Rydberg blockade on a king's graph with vacancies (55 atoms), at detuning Δ = 0.5

55 atoms sit on a square grid of spacing 1 (dots are empty):
  1  2  3  4  5  6  7  8
  .  .  9 10 11 12 13 14
 15 16 17 18 19 20 21 22
 23 24 25 26 27 28  .  .
  . 29 30 31 32 33 34  .
 35 36 37 38 39  . 40  .
 41 42 43 44 45 46 47 48
 49 50 51  . 52 53 54 55
A radius of 1.6 blockades 161 pairs. No such pair may be doubly excited. In units of half the Rabi frequency, H = −Σ σˣᵢ − Δk on the allowed configurations, where k counts excited atoms and Δ = 0.5. Bound the lowest energy E₀.

Bounds, including those on Hψ/ψ, ⟨k⟩ and the cliques' levels, are rounded outwards (lower ones down, upper ones up). Widths come from the printed bounds.

Keeping the blockade only inside the cliques {1,2}, {3,4,9,10}, {5,6,11,12}, {7,8,13,14}, {15,16,23,24}, {17,18,25,26}, {19,20,27,28}, {21,22}, {29,30,36,37}, {31,32,38,39}, {33,34,40}, {35}, {41,42,49,50}, {43,44,51}, {45,46,52,53}, {47,48,54,55} enlarges the space, which can only lower the energy. Each clique is then a superatom whose drive grows as √size, with lowest level −(0.5 + √(0.25 + 4×4))/2 > −2.266, −(0.5 + √(0.25 + 4×3))/2 = −2, −(0.5 + √(0.25 + 4×2))/2 > −1.687 and −(0.5 + √(0.25 + 4×1))/2 > −1.281, so E₀ ≥ −11×2.266 − 2×2 − 2×1.687 − 1.281 = −33.581. Keeping it inside the larger parts {1…27} and {28…55}, with 18,434 and 22,188 states, certified diagonalization gives E₀ ≥ −14.111 − 14.205 = −28.316.

Off-diagonal elements are ≤ 0, so E₀ ≥ min Hψ/ψ for any ψ > 0 (Barta). The N(k) configurations with k excitations leave at most F(k) atoms free to be excited. Take ψ = 0.62ᵏ. Then Hψ/ψ (last column) is lowest for an excited set that leaves the most free:
k | N | F | −k/0.62 − 0.5k − 0.62F ≥
0 | 1 | 55 | −34.1
1 | 55 | 53 | −34.98
2 | 1324 | 49 | −34.61
3 | 18,441 | 47 | −35.48
4 | 165,590 | 43 | −35.12
5 | 1,011,631 | 40 | −35.37
6 | 4,328,350 | 37 | −35.62
7 | 13,165,546 | 33 | −35.26
8 | 28,635,370 | 29 | −34.89
9 | 44,485,736 | 26 | −35.14
10 | 48,996,565 | 23 | −35.39
11 | 37,715,228 | 20 | −35.65
12 | 19,819,130 | 16 | −35.28
13 | 6,846,881 | 12 | −34.91
14 | 1,459,320 | 8 | −34.55
15 | 170,147 | 4 | −34.18
16 | 8067 | 0 | −33.81
So this ψ gives E₀ ≥ −35.65. From above, ψ = 0.6ᵏ weights the rows by N×0.36ᵏ ≈ 1, 19.8, 172, 860, 2781, 6117, 9422, 10,317, 8078, 4518, 1791, 496, 93.9, 11.7, 0.896, 0.0376, 0.000642. The unrounded weights give ⟨k⟩ ≥ 6.789, so E₀ ≤ −(0.5 + 2/0.6)⟨k⟩ ≤ −26.02.

Now let ψ be any function of k. Barta gives E₀ ≥ −35.26 if every ratio r(k) = ψ(k+1)/ψ(k) has F(k)r(k) ≤ 35.26 − 0.5k − k/r(k−1). Rounding each down:
  r(0) = 35.26/55 → 0.641
  r(1) = (35.26 − 0.5 − 1/0.641)/53 → 0.6264
  r(2) = (35.26 − 1 − 2/0.6264)/49 → 0.634
  r(3) = (35.26 − 1.5 − 3/0.634)/47 → 0.6176
  then 0.6228, 0.6182, 0.6095, 0.6143, 0.6288, 0.6325, 0.6282, 0.6124, 0.604, 0.603, 0.6303, 0.9904
and finally 35.26 − 8 − 16/0.9904 ≈ 11 ≥ 0. This is a tridiagonal eigenproblem with squared off-diagonals (k+1)F(k) = 55, 106, 147, 188, 215, 240, 259, 264, 261, 260, 253, 240, 208, 168, 120, 64. Rayleigh's upper bound replaces F(k) by its mean (k+1)N(k+1)/N(k), giving 55, 96.3, 125, 144, 153, 154, 149, 139, 126, 110, 93.1, 75.7, 58.4, 41.8, 26.2, 12.1.

Barta's and Rayleigh's bounds, each optimized separately, with parameters counted after symmetry and widths relative to the 18.08 that driving provably gains below −8:
  ψ(k), from the two tridiagonal eigenvalues (16 parameters): [−35.26, −26.08], 51%
The larger parts do better from below, and narrow that to [−28.316, −26.08], 12%.

Elsewhere ψ(k) gives [−11.94, −10.49] at Δ = −4, [−30.80, −23.05] at Δ = 0, [−51.47, −39.41] at Δ = 2 and [−323.17, −320.60] at Δ = 20. For large Δ the ends approach −16Δ − 64/Δ and −16Δ − 12.1/Δ.